Choosing N-representability conditions beyond P, Q and G: 4 electrons in 7 orbitals of LiBe⁻ at 2.08 Å

LiBe⁻, with its nuclei 2.08 Å apart along z. We keep 4 electrons in 7 localized ROHF/cc-pVTZ orbitals of the triplet, and freeze the other 4. Filled in the mean field: 1 = σ(Li–Be). Half filled: 2 = sp(Li), 3 = πx(Li–Be). Empty: 4 = pz(Be), 5 = py(Be), 6 = πx*(Li–Be), 7 = σ*(Li–Be).

H = Σ h_pq E_pq + ½ Σ (pq|rs)(E_pq E_rs − δ_qr E_ps), where E_pq = a_p†a_q + b_p†b_q, and a and b annihilate up and down electrons. Our bounds are for this finite model, defined by these rounded integrals, with h_pq = h_qp, (pq|rs) = (qp|rs) = (rs|pq) and all others zero. Repulsion integrals under 8 were replaced by their mean field. All energies are in millihartree.
h11 = −908, h22 = −462, h33 = −657, h44 = −729, h55 = −727, h66 = −509, h77 = −415, h12 = 2, h14 = 79, h17 = 87, h24 = 66, h27 = −75, h36 = 107, h47 = 36
(11|11) = 336, (11|22) = 150, (11|33) = 265, (11|44) = 336, (11|55) = 340, (11|66) = 241, (11|77) = 237, (22|22) = 199, (22|33) = 146, (22|44) = 147, (22|55) = 142, (22|66) = 172, (22|77) = 163, (33|33) = 237, (33|44) = 255, (33|55) = 258, (33|66) = 216, (33|77) = 204, (44|44) = 372, (44|55) = 337, (44|66) = 236, (44|77) = 230, (55|55) = 384, (55|66) = 235, (55|77) = 233, (66|66) = 222, (66|77) = 201, (77|77) = 200
(13|13) = 50, (14|14) = 71, (15|15) = 69, (16|16) = 23, (17|17) = 33, (24|24) = 14, (26|26) = 25, (27|27) = 16, (34|34) = 12, (35|35) = 12, (36|36) = 49, (37|37) = 16, (45|45) = 20, (46|46) = 9, (47|47) = 12, (56|56) = 8, (57|57) = 15, (67|67) = 19
(11|12) = −14, (11|14) = −36, (11|17) = −56, (11|24) = −31, (11|27) = 32, (11|36) = −69, (11|47) = 10, (22|12) = 10, (22|14) = −17, (22|24) = 16, (22|27) = −9, (22|36) = 16, (22|47) = −8, (33|14) = −21, (33|17) = −30, (33|24) = −19, (33|27) = 25, (33|36) = −45, (44|12) = −21, (44|14) = −14, (44|17) = −64, (44|24) = −41, (44|27) = 30, (44|36) = −74, (55|12) = −21, (55|14) = −15, (55|17) = −68, (55|24) = −36, (55|27) = 32, (55|36) = −78, (55|47) = 8, (66|14) = −19, (66|17) = −26, (66|24) = −8, (66|27) = 18, (66|36) = −26, (77|14) = −31, (77|17) = −22, (77|24) = −8, (77|27) = 17, (77|36) = −22
(12|14) = −13, (12|17) = 11, (12|24) = 8, (12|36) = 15, (13|16) = −26, (13|26) = 17, (13|67) = 27, (14|24) = −11, (14|36) = −8, (14|47) = −18, (15|25) = −11, (15|57) = −25, (16|37) = 10, (16|67) = −12, (17|24) = 11, (17|36) = 33, (23|26) = 11, (24|27) = −9, (24|36) = 19, (26|37) = 8, (26|67) = 13, (27|36) = −8, (34|46) = −8, (35|56) = −9

How cheaply can we bound the energy E of the lowest triplet to within 0.7? The variational 2-RDM (two-electron reduced density matrix) lower bound, or bootstrap, is a semidefinite program. Its unknowns are the one- and two-body moments (expectation values), and it minimizes ⟨H⟩ under conditions that the true state meets. The moments that it finds, the minimizer, need not be those of any state. They can be taken real, and averaged over spin rotations and the changes of orbitals' signs that leave H unchanged. For an open shell, averaging over rotations makes the program smaller but the bound weaker. We start with the sum rules ⟨N⟩ = 4, ⟨E_pq N⟩ = 4⟨E_pq⟩ and ⟨S²⟩ = 2, and with ⟨O†O⟩ ≥ 0 for every O that removes two electrons (the P condition), adds two (Q) or moves one (G). At each step we try further conditions, going on to larger ones, up to a limit, if none gains much. We shortlist them by their results, and from that list keep the cheapest that meets the target, or else the cheapest that gains at least three quarters as much as the best.

For orbital 1, say, n1 = E11, q1 = n1 − 1, S1 is its spin, and z1, s1 and d1 project on zero, single and double occupation. A configuration lists the number of electrons in each orbital. The upper bound comes from a trial state, here the lowest triplet eigenvector, at −1709.84. Its main configurations, with their weights rounded down, are 2110000 89.6%, 0112000 2.4%, 0110200 1.9%, 1111000 0.92%, 2001010 0.89%, 1100011 0.55%. Numbers are computed in floating point unless they are called proved. Proved bounds are rounded outwards. Unproved energies and gains can be off by 1 in their last digit, as we round them so that they add up. Working uses the printed numbers, an expectation value given without working uses the unrounded moments, and a 0 may be a small number rounded.

Step 1. P, Q and G give −1723.58, which leaves a gap of 13.74. We show a few of the moments, rounded, in units of 10⁻³. We mostly pick ones that differ a lot from the trial state's, or that a test below depends on.
moment | meaning | trial state | minimizer
q3 | excess electrons in πx(Li–Be) | −21 | −130
s3 | πx(Li–Be) singly occupied | 965 | 860
z1 | σ(Li–Be) empty | 54 | 91
S1·S3 | spin correlation of σ(Li–Be) and πx(Li–Be) | 2 | 30
S2·S5 | spin correlation of sp(Li) and py(Be) | 0 | 13
S3·S5 | spin correlation of πx(Li–Be) and py(Be) | 0 | 12
E31² | a pair from σ(Li–Be) to πx(Li–Be) | −11 | −98
Against the trial state, the minimizer changes the terms of H that move no electrons by +17.1. Among the others, it saves most on moving a pair from σ(Li–Be) to πx(Li–Be) (−4.4), then a pair from σ(Li–Be) to pz(Be) (−4.3), then a pair from σ(Li–Be) to py(Be) (−4.1).

Erdahl's T1 condition is ⟨O†O + OO†⟩ ≥ 0 for any sum O of products of three annihilators. The three-body terms cancel. T2 is like T1, but for products of a creator followed by two annihilators. The negative eigenvalues of the whole T1 matrix, over spin orbitals, add up to −303 in those units, with most weight on products of the orbitals 134 (13%), 133 (11%), 135 (11%) and 224 (8%). Those of T2 add up to −1607, led by 1†12 (7%), 1†13 (6%), 1†22 (4%) and 1†14 (3%).

To find the numbered tests, we scan thousands of simple inequalities at the minimizer, and pick a few that it breaks, favouring short ones with a large estimated gain.

(1) W = S1·S2 − 3 S1·S3 vanishes unless σ(Li–Be) has an unpaired electron. If only orbital 2 has one too, W ≥ −¾, and if only 3 has, W ≥ −¾. If both have, W is −½ in the quartet and ½ ± ½√13 in the doublets. So, rounding down, W ≥ −(11/8) s1.
⟨(11/8) s1 + S1·S2 − 3 S1·S3⟩ = (11/8)(20) + (−31) − 3(30) = −93.5, which is impossible. The trial state gives 25.4.

(2) The spin of πx(Li–Be) can couple to σ(Li–Be) only while that holds one electron, and S1·S3 is −¾ in a singlet and ¼ in a triplet. So S1·S3 ≤ ¼ s1.
⟨¼ s1 − S1·S3⟩ = ¼(20) − 30 = −25, which is impossible. The trial state gives 5.

(3) While py(Be) holds one electron, the other orbitals have spin ½ or 3/2, to make 1 in all. Then S5·S = ½(S² + S5² − (S − S5)²) is 1 or −½. So S5·S ≤ s5.
⟨S5·S⟩ = ⟨¾ s5 + S1·S5 + S2·S5 + S3·S5 + S4·S5 + S5·S6 + S5·S7⟩ = ¾(3) + 1 + 13 + 12 + 3 + 3 + 0 ≈ 34
⟨s5 − S5·S⟩ = 3 − 34 = −31, which is impossible. The trial state gives 0.

T2′ extends T2 by letting each of its two squares add its own single annihilators, on any of the same orbitals, to O. Braces limit O to some orbitals. Three sets in braces give the orbitals for each of O's three factors. We can ask that a few orbitals have a positive reduced density matrix, with only the electron numbers and spins that the other orbitals can complete. Its higher moments are new unknowns, shared with any other condition on those orbitals.
A condition's cost is its number of Lagrange multipliers: one for an equation or inequality, and r(r + 1)/2 for each spin block with r rows, which makes 3724 for P, Q and G. Its least eigenvalue is that of its matrix at the current minimizer, in the moments' units, with a row for each distinct product of operators. Its gain is the rise in the bound when we add it and solve again. A density matrix has a row for each allowed state. Higher moments are chosen to make the least eigenvalue as large as possible, even where kept conditions share them.
To search for good orbitals for a type of condition, we estimate the gains of many choices, solve with up to three of the most promising, and list the best. Other candidates may just take the orbitals of a numbered test. In all we solve with 17 conditions, and list 12.
condition | cost | least eigenvalue | gain
(3) alone | 1 | – | 0.57
(3) for every choice of orbitals | 7 | – | 2.03
density matrix of {1,3} | 14 | −13 | 1.19
(2) for every choice of orbitals | 42 | – | 1.62
density matrix of {1,2,3} | 77 | −5.4 | 1.79
density matrix of {1,3,4} | 77 | −4.5 | 2.45
density matrices of {1,2,3} and {1,3,4} | 154 | −5.4 | 2.72
(1) for every choice of orbitals | 210 | – | 1.20
T1 on {1,2,3,4} | 220 | −17 | 0.43
density matrices of all pairs | 294 | −13 | 2.17
T1 on {3,6}{1,2,7}{2,4,5} | 731 | −22 | 0.60
T2′ on {1,4}†{3,6}{1,2,7} | 744 | −50 | 1.52
We keep the density matrix of {1,3,4}, and the gap falls to 11.29.

Step 2. The unit is now 10⁻⁴.
moment | meaning | trial state | minimizer
d5 | py(Be) doubly occupied | 214 | 316
q3 | excess electrons in πx(Li–Be) | −208 | −911
s3 | πx(Li–Be) singly occupied | 9654 | 8956
S2·S5 | spin correlation of sp(Li) and py(Be) | 0 | 155
E51² | a pair from σ(Li–Be) to py(Be) | −2702 | −3242

The negative eigenvalues of T1 add up to −919, led by 116 (15%), 115 (14%), 224 (8%) and 124 (8%). Those of T2 add up to −13430, led by 1†12 (4%), 5†25 (3%), 1†13 (3%) and 2†14 (3%).

(4) The spin of sp(Li) can couple to py(Be) only while that holds one electron. So S2·S5 ≤ ¼ s5.
⟨¼ s5 − S2·S5⟩ = ¼(31) − 155 ≈ −147, which is impossible. The trial state gives 0.

(5) Let T = S4 + S5, the spin of pz(Be) and py(Be), and R = S − T. They must couple to spin 1, so T·S = ½(S² + T² − R²) is 0 if T² = 0, and otherwise has these ranges: T² = ¾, −½ to 1; T² = 2, −1 to 2. So 4 T² − 3 T·S ≥ 0.
⟨T²⟩ = ⟨¾ s4 + ¾ s5 + 2 S4·S5⟩ = ¾(699) + ¾(31) + 2(29) = 605.5
⟨T·R⟩ = ⟨S1·S4 + S2·S4 + S3·S4 + S4·S6 + S4·S7 + S1·S5 + S2·S5 + S3·S5 + S5·S6 + S5·S7⟩ = 49 + 79 + 58 + 61 + (−10) + 12 + 155 + 81 + 44 + 6 = 535
With T·S = T² + T·R, ⟨4 T² − 3 T·S⟩ = ⟨T² − 3 T·R⟩ = 605.5 − 3(535) = −999.5, which is impossible. The trial state gives 52.

(6) An odd number of electrons in sp(Li) leaves a net spin. With Y = q2 and T = S2 − 2 S5, Y + 2Tz is odd, so its square is at least 1, and averaging over rotations gives 3Y² + 4T² ≥ 3.
⟨Y²⟩ = ⟨1 − s2⟩ = 10000 − 9541 = 459
⟨T²⟩ = ⟨¾ s2 + 3 s5 − 4 S2·S5⟩ = ¾(9541) + 3(31) − 4(155) ≈ 6629
⟨3Y² + 4T² − 3⟩ = 3(459) + 4(6629) − 30000 = −2107, which is impossible. The trial state gives 0.

We solve with 25 conditions, and list 12. From a long list like this one we also drop some at random, but never the best of all.
condition | cost | least eigenvalue | gain
(5) alone | 1 | – | 0.64
density matrix of {2,5} | 14 | −74 | 0.30
(5) for every choice of orbitals | 21 | – | 0.82
(4) for every choice of orbitals | 42 | – | 0.54
T2′ on {5}†{5}{2,3} | 58 | −198 | 0.35
density matrix of {2,5,6} | 77 | −24 | 0.40
T1 on {1,2,4,7} | 220 | −74 | 0.07
density matrices of {2,3,5}, {2,5,6} and {2,5,7} | 231 | −24 | 0.60
density matrices of all pairs | 294 | −74 | 0.58
density matrix of {1,2,3,6} | 427 | −13 | 4.30
T1 on {1,2,4,5,7} | 875 | −79 | 0.08
T2′ on {3,4,7}†{1,2,3}{1,3,6} | 1656 | −126 | 0.71
We keep the density matrix of {1,2,3,6}, and the gap falls to 6.99.

Step 3.
moment | meaning | trial state | minimizer
q3 | excess electrons in πx(Li–Be) | −208 | −997
s3 | πx(Li–Be) singly occupied | 9654 | 8783
n4n5 | electrons in pz(Be) times electrons in py(Be) | 3 | 263
E51² | a pair from σ(Li–Be) to py(Be) | −2702 | −3139
E54² | a pair from pz(Be) to py(Be) | 475 | 575

The negative eigenvalues of T1 add up to −308, led by 116 (28%), 115 (23%), 117 (17%) and 124 (6%).

(7) An orbital that is empty or doubly occupied acts as a spin ½ (Anderson's pseudospin), which adding a pair flips. W = ¼[(n4 − 1)(n5 − 1) + (E45² + E54²)] is a product of the pseudospins of pz(Be) and py(Be). It is ¼ or −¾ if neither is singly occupied, and otherwise 0. So W ≤ ¼(1 − s4).
⟨¼(1 − s4) − W⟩ = ⟨¼ n5 + ½ d4 − ¼ n4n5 − ½ E54²⟩ = ¼(619) + ½(304) − ¼(263) − ½(575) = −46.5, which is impossible. The trial state gives 1.6.

The Brillouin conditions are ⟨[H, E_pq]⟩ = 0, which holds in any eigenstate.
We solve with 10 conditions, and list 7.
condition | cost | least eigenvalue | gain
(7) alone | 1 | – | 0.22
density matrix of {4,5} | 14 | −31 | 0.44
(5) for every choice of orbitals | 21 | – | 0.45
Brillouin conditions | 21 | – | 0.03
T1 on {1,2,3,4} | 220 | 119 | 0.00
density matrices of {2,4,5}, {2,5,6} and {2,5,7} | 231 | −23 | 0.81
density matrix of {1,2,4,5} | 427 | −10 | 1.78
We keep the density matrix of {1,2,4,5}, and the gap falls to 5.21.

Step 4.
moment | meaning | trial state | minimizer
d5 | py(Be) doubly occupied | 214 | 247
q3 | excess electrons in πx(Li–Be) | −208 | −686
s3 | πx(Li–Be) singly occupied | 9654 | 9129
S3·S5 | spin correlation of πx(Li–Be) and py(Be) | 0 | 92
E71E63 | electrons from σ(Li–Be) to σ*(Li–Be) and from πx(Li–Be) to πx*(Li–Be) | −945 | −1204
Against the trial state, the minimizer changes the terms of H that move no electrons by +8.8. Among the others, it saves most on moving two electrons from σ(Li–Be) and πx(Li–Be) to πx*(Li–Be) and σ*(Li–Be) (−2.1), then an electron from pz(Be) to σ*(Li–Be) (−2.1), then a pair from σ(Li–Be) to σ*(Li–Be) (−1.2).

The negative eigenvalues of T1 add up to −211, led by 115 (29%), 116 (26%), 117 (26%) and 114 (7%). Those of T2 add up to −3999, led by 5†35 (6%), 4†17 (4%), 5†17 (3%) and 6†17 (3%).

(8) W = S2·S5 − 3 S3·S5 vanishes unless py(Be) has an unpaired electron. If only orbital 2 has one too, W ≥ −¾, and if only 3 has, W ≥ −¾. If both have, W is −½ in the quartet and ½ ± ½√13 in the doublets. So, rounding down, W ≥ −(11/8) s5.
⟨(11/8) s5 + S2·S5 − 3 S3·S5⟩ = (11/8)(30) + 0 − 3(92) ≈ −235, which is impossible. The trial state gives 0.

We solve with 18 conditions, and list 12.
condition | cost | least eigenvalue | gain
Brillouin conditions | 21 | – | 0.03
density matrix of {2,3,5} | 77 | −14 | 0.35
(8) for every choice of orbitals | 210 | – | 0.27
density matrices of {2,4,5}, {2,5,6} and {2,5,7} | 231 | −2.4 | 0.03
T2′ on {5}†{5}{1,3,4,6,7} | 268 | −120 | 0.40
density matrices of {2,3,5}, {3,4,5}, {3,5,6} and {3,5,7} | 308 | −15 | 0.50
density matrix of {3,5,6,7} | 427 | −5.4 | 0.45
T2′ on {5}†{3,5,6}{1,4,5,7} | 696 | −120 | 0.40
T1 on {1,3,4,5,6,7} | 2695 | −7.6 | 0.00
T2′ on {2,3,4,6,7}†{1,2,3}{1,2,3,6,7} | 7938 | −80 | 1.30
T2′ on {2,3,4,5,6,7}†{1,2,5}{1,2,3,4,5,6,7} | 26673 | −132 | 2.07
T2′ on {1,2,3,4,6,7} | 30201 | −140 | 3.49
The last addition has cut the gain of the density matrices of {2,4,5}, {2,5,6} and {2,5,7} from 0.81 to 0.03. We keep T2′ on {1,2,3,4,6,7}, and the gap falls to 1.72.

Step 5.
moment | meaning | trial state | minimizer
q3 | excess electrons in πx(Li–Be) | −208 | −459
s3 | πx(Li–Be) singly occupied | 9654 | 9391
S3·S5 | spin correlation of πx(Li–Be) and py(Be) | 0 | 95
E63 | an electron from πx(Li–Be) to πx*(Li–Be) | 794 | 761
E51² | a pair from σ(Li–Be) to py(Be) | −2702 | −2817

The whole T1 matrix has hardly any negative part. The negative eigenvalues of T2 add up to −410, led by 5†35 (44%), 4†35 (6%), 5†34 (6%) and 6†35 (5%).

(9) While πx(Li–Be) holds one electron, the other orbitals have spin ½ or 3/2, to make 1 in all. Then S3·S = ½(S² + S3² − (S − S3)²) is 1 or −½. So S3·S ≤ s3.
⟨S3·S⟩ = ⟨¾ s3 + S1·S3 + S2·S3 + S3·S4 + S3·S5 + S3·S6 + S3·S7⟩ = ¾(9391) + 44 + 2205 + 47 + 95 + (−7) + 8 ≈ 9435
⟨s3 − S3·S⟩ = 9391 − 9435 = −44, which is impossible. The trial state gives 1.1.

condition | cost | least eigenvalue | gain
(9) for every choice of orbitals | 7 | – | 0.20
T2′ on {5}†{5}{3,6} | 58 | −92 | 0.13
density matrices of {2,3,5}, {3,4,5}, {3,5,6} and {3,5,7} | 308 | −13 | 0.29
all of T1 | 6958 | 2.1 | 0.00
T2′ on {2,3,4,5,6,7}†{1,2,5}{1,2,3,4,5,6,7} | 26673 | −101 | 0.23
T2′ on {1,2,3,5,7}†{1,3,4,5,6,7}{1,2,3,4,5,6,7} | 37950 | −103 | 0.53
We keep T2′ on {1,2,3,5,7}†{1,3,4,5,6,7}{1,2,3,4,5,6,7}, and the gap falls to 1.19.

We stop here, as the conditions have grown too costly.

These five additions cost 69082, and fall short of the target. Leaving out each addition in turn would lose 0.13, 0.38, 0.27, 1.94 and 0.53. For comparison, P, Q and G would leave 11.52 with all of T1 at a cost of 6958, or 1.66 with all of T2′ at a cost of 74781.

For the member of the multiplet with Sz = S, which S₊ annihilates, instead of the average over rotations, P, Q and G alone would cost 10675 and leave an energy gap of 1.63.

For the conditions that we kept, the Lagrange multipliers write H as a constant plus terms with nonnegative expectation values (a sum-of-squares certificate, too long to print). Rounding them and the trial state, checking in exact arithmetic and rounding the result outwards proves −1711.04 ≤ E ≤ −1709.84.
Evaluating the certificate in the trial state shows where the remaining gap is, rounded so as to add up: 0.07 in P, 0.04 in G, 0.05 in the density matrix of {1,3,4}, 0.14 in the density matrix of {1,2,3,6}, 0.09 in the density matrix of {1,2,4,5}, 0.65 in T2′ on {1,2,3,4,6,7} and 0.15 in T2′ on {1,2,3,5,7}†{1,3,4,5,6,7}{1,2,3,4,5,6,7}. The other condition has under 0.01.